Is there a gap in a qutrit chain with the moves 01 ↔ 10 and 11 ↔ 20?

Each site of an infinite chain has the states |0⟩, |1⟩, |2⟩, and H = Σhᵢ, where hᵢ acts on 2 consecutive sites as P₁ + P₂, with orthogonal projectors on
P₁: |01⟩ − 3|10⟩
P₂: |11⟩ − 2|20⟩
Bound Δ, the infimum of the positive spectrum over all finite defects and domain walls between zero-energy states.

All bounds are rounded outwards (lower ones down, upper ones up). The percentage width comes from the printed bounds.

The moves conserve the count N(1) + 2N(2). Up to period 3, the repeating patterns on which no term acts are 0, 2, 12 and 122.

Upper bounds. H maps a finite defect in such patterns only to other shapes and positions of it, and any positive level among these is at least Δ (z is the Bloch phase per step, tried at ±1). A search of hundreds of defects for low levels gave these examples:
- …222 0 222… and …222 11 222… form a closed class, which stays in place. On it 5H = [[4,−2], [−2,1]]. Here there is 1 zero mode, and the next level is 1.
- …000 1 000… only hops, in steps of 1. On it 10H = 10 − 3z − 3z⁻¹. At z = 1 this is 2/5.
- …222 001 222… belongs to a closed class of 21 shapes, which stays in place. Here there is 1 zero mode, and the next level is at most 0.3648.
- …2121 001 222… reaches 323 shapes. Keeping 3, 10, 40, 200, 323 of them, always adding the narrowest neighbour (widths up to 3, 5, 6, 8, 8), and minimizing ⟨H²⟩/⟨H⟩, which ignores zero modes, gives Δ ≤ 0.982, 0.496, 0.370, 0.311, 0.300.

On 3 sites, h₁+h₂ splits the strings on which it acts into connected classes:
001 010 100: [[1,−3,0], [−3,10,−3], [0,−3,9]]/10, eigenvalues 0, 7/10, 13/10
011 020 101 110 200: [[3,−4,−3,0,0], [−4,8,0,0,0], [−3,0,10,−3,0], [0,0,−3,11,−4], [0,0,0,−4,8]]/10, characteristic polynomial x(2500x⁴ − 10000x³ + 14275x² − 8550x + 1784), eigenvalues 0, 0.474, 0.886, 1.11, 1.53
012 102 (and 2 more with this spectrum): [[1,−3], [−3,9]]/10, eigenvalues 0, 1
111 120 201 210: [[4,−4,−4,0], [−4,8,0,0], [−4,0,9,−3], [0,0,−3,9]]/10, characteristic polynomial x(x − 1)(25x² − 50x + 22), eigenvalues 0, (5 − √3)/5, 1, (5 + √3)/5

A short certificate, checked exactly, is M = 0.55{h₁,h₂} + 0.45{h₂,h₃} + {h₁,h₃} + ΣᵢΣ_P aᵢ(P) Pᵢ ≥ 0, where h = ΣP:
projector | a₁, a₂, a₃ | 1 − Σa
P₁ | 0.15, 0.41, 0.23 | 0.21
P₂ | 0.38, 0.37, 0.04 | 0.21
The anticommutators have total weight 1 at each distance up to 2, as in H², and farther terms commute and have products ≥ 0. So the translates of M add up to at most H² − 0.21H, and Δ ≥ 0.21.

Lower bounds. Let εₘ be the least nonzero level of m consecutive terms with open ends. Terms more than 1 apart commute, so their products are ≥ 0, and ‖h‖ ≤ 1. Squaring the block and adding its translates, as Knabe did, then gives Δ ≥ (mεₘ − 1)/(m − 1). Gosset and Mozgunov's weights j(m + 1 − j) on the terms give (28/27)(ε₆ − 3/28) at m = 6. More flexibly, a semidefinite program makes Σᵢⱼhᵢhⱼ/(m − |i − j|) − γΣhᵢ/m + Y⊗1 − 1⊗Y ≥ 0 on the block, where Y acts on the excited states of m − 1 terms, within each class of strings that they connect. Over all translates Y cancels and only distant products are missing, so H² ≥ γH and Δ ≥ γ.
m | largest matrix | εₘ ≥ | in the class of | Knabe | Gosset–Mozgunov | unknowns in Y | γ | seconds
2 | 5 | 0.4736 | 011 | none | none | 2 | 0.0596 | 0.03
3 | 12 | 0.3756 | 0111 | 0.0634 | 0.105 | 22 | 0.248 | 0.09
4 | 30 | 0.3359 | 01111 | 0.114 | 0.161 | 177 | 0.264 | 0.2
5 | 76 | 0.3147 | 011111 | 0.143 | 0.187 | 1316 | 0.266 | 2
6 | 196 | 0.3020 | 0111111 | 0.1624 | 0.202 | – | not run | 0.1

What mattered at m = 5. Each version of that inequality is limited by a worst block state (uncertified), whose products at distance 0, 1, … add up to about the best γ, in units of its energy. With Y = 0 it has 9, 25, 32, 25, 9% of its energy on successive terms, whereas Y forces equal shares.
version | % of its energy in the leading parts of h | products by distance | γ
Y = 0 | P₁: 78, P₂: 22 | 1.000, −0.873, 0.024, 0.0004, ≈0 | 0.151
no products beyond distance 1 | P₁: 74, P₂: 26 | 1.000, −0.797 | 0.203
full | P₁: 80, P₂: 20 | 1.000, −0.758, 0.024, 0.001, 0.0001 | 0.266

So 0.266 ≤ Δ ≤ 0.300, a width of 11% of the upper bound.